A three-state model of the kinetic energy of 3-chlorophenol, bounded by hand

3-Chlorophenol, C₆H₅ClO, is the planar ring C(OH)–CH–C(Cl)–CH–CH–CH, numbered 1 to 6 in that order, with O7 on C1 and Cl8 on C3. The ring atoms lie on a circle in the yz plane, with z pointing from its centre to C1 and numbers increasing from +z towards +y, and outside bonds are radial (120° angles within substituents, O–H turned towards the next ring atom). It has C1–C2 = 1.41, C2–C3 = 1.40, C3–C4 = 1.40, C4–C5 = 1.40, C5–C6 = 1.40, C6–C1 = 1.40, C1–O7 = 1.35, C3–Cl8 = 1.75, O–H = 0.97 and C–H = 1.09 Å. Take the Coulomb Hamiltonian Ĥ of 10 π electrons (56 more are frozen) in 8 orbitals: π₁² π₂² π₃² π₄² π₅² of Hartree–Fock (RHF) in cc-pVDZ, and the 3 virtual π combinations closest to the STO-3G space. A is the kinetic energy, ½Σp² over the 10 active electrons (in Eh).

Keep only the RHF determinant Φ and the normalized parts π₄ π₅ → π₆ π₇ of ĤΦ and π₅ → π₇ of AΦ. In that order, rounding defines a finite model. With rows separated by semicolons, the energy above Φ's, in 0.01 Eh, is
H = [0, 9, 0; 9, 75, 2; 0, 2, 38],
and A = 15.097 + 0.1B, with
B = [0, 0, 2; 0, 16, −1; 2, −1, 8].
Enclose ⟨B⟩ in the lowest eigenvector ψ of H, whose eigenvalue is E₀. Bounds are rounded outwards.

The bounds on s² and 2sΔ, and the second proof's energy U, are rounded up before they are used. Widths and the percentage come from the printed numbers.

Without its first row and column, H has Gershgorin discs that start at 75 − 2 = 73 and 38 − 2 = 36. By interlacing, its second eigenvalue is at least β = 36. The discs of B give −2 ≤ B ≤ 17. A trial vector with mean energy U and variance σ² is within an angle of ψ whose sine s obeys s² ≤ σ²/(σ² + (β − U)²). If B has mean b and variance Δ² in it, splitting ψ along and across it gives b − 2sΔ − s²(b + 2) ≤ ⟨B⟩ ≤ b + 2sΔ + s²(17 − b).

Φ itself has U = b = 0, σ² = 9² = 81 and Δ² = 2² = 4. So s² ≤ 81/(81 + 36²) ≈ 0.0589, 2sΔ ≤ 0.971, and ⟨B⟩ lies in [−1.1, 2.0].

First-order perturbation theory gives (1, −9/75, 0/38), and 20 times that rounds to v = (20, −2, 0). Then v·v = 404, Hv = (−18, 30, −4) and Bv = (0, −32, 42), so U = −420/404 ≈ −1.03960, σ² = 1240/404 − U² ≈ 1.9885, b = 64/404 ≈ 0.158 and Δ² = 2788/404 − b² ≈ 6.876. So s² ≤ 1.9885/(1.9885 + 37.04²) ≈ 0.00145, 2sΔ ≤ 0.200, and ⟨B⟩ lies in [−0.05, 0.39].

Correcting each entry but the first by its residual over H_ii − U gives (20, −2 − 27.9/76, 4/39), and 5 times that rounds to v = (100, −12, 1). Then v·v = 10145, Hv = (−108, 2, 14) and Bv = (2, −193, 220), so U = −10810/10145 ≈ −1.0655495, σ² = 11864/10145 − U² ≈ 0.034047, b = 2736/10145 ≈ 0.270 and Δ² = 85653/10145 − b² ≈ 8.370. So s² ≤ 0.034047/(0.034047 + 37.066²) ≈ 2.48×10⁻⁵, 2sΔ ≤ 0.0289, and ⟨B⟩ lies in [0.240, 0.300].

Correcting each entry but the first by its residual over H_ii − U gives (100, −12 + 10.8/76.1, 1 − 15.1/39.1), and 5 times that rounds to v = (500, −59, 3). Then v·v = 253490, Hv = (−531, 81, −4) and Bv = (6, −947, 1083), so U = −270291/253490 ≈ −1.06627875, σ² = 288538/253490 − U² ≈ 0.0013115, b = 62122/253490 ≈ 0.245 and Δ² = 2069734/253490 − b² ≈ 8.105. So s² ≤ 0.0013115/(0.0013115 + 37.066²) ≈ 9.55×10⁻⁷, 2sΔ ≤ 0.00557, and ⟨B⟩ lies in [0.239, 0.251].

A second proof needs no gap. If H + λB − L is positive, its mean in ψ gives λ⟨B⟩ ≥ L − E₀ ≥ L − U, with U = −1.06627 from the last v. Each L is just under the lowest eigenvalue of H + λB, found numerically, at the best of 12 round λ of each sign. For λ = 0.01 and L = −1.06385 that matrix is [1.06385, 9, 0.02; 9, 76.22385, 1.99; 0.02, 1.99, 39.14385]. Eliminating from the last row up, exactly but shown rounded, leaves [1.06384, 8.998983; 8.998983, 76.122682], and finally 1.06384 − 8.998983²/76.122682 ≈ 8×10⁻⁶. All pivots are positive, so ⟨B⟩ ≥ (−1.06385 + 1.06627)/0.01 = 0.242.

For λ = −0.01 and L = −1.06879 that matrix is [1.06879, 9, −0.02; 9, 75.90879, 2.01; −0.02, 2.01, 38.98879]. Eliminating from the last row up, exactly but shown rounded, leaves [1.06878, 9.001031; 9.001031, 75.805168], and finally 1.06878 − 9.001031²/75.805168 ≈ 6×10⁻⁶. All pivots are positive, so ⟨B⟩ ≤ (−1.06879 + 1.06627)/(−0.01) = 0.252.

The second proof's interval is about as wide as the overlap of the first's intervals. Together they put ⟨B⟩ in [0.242, 0.251], and this model's ⟨A⟩ in [15.1212, 15.1221] Eh. Diagonalization (uncertified) gives E₀ = −1.06630, a second eigenvalue of 37.9 against β = 36, and ⟨B⟩ = 0.247, of whose size the width is 3.6%. With all ¹A′ states of these orbitals, ⟨A⟩ would be 15.31; the bounds cover neither the truncation nor the rounding.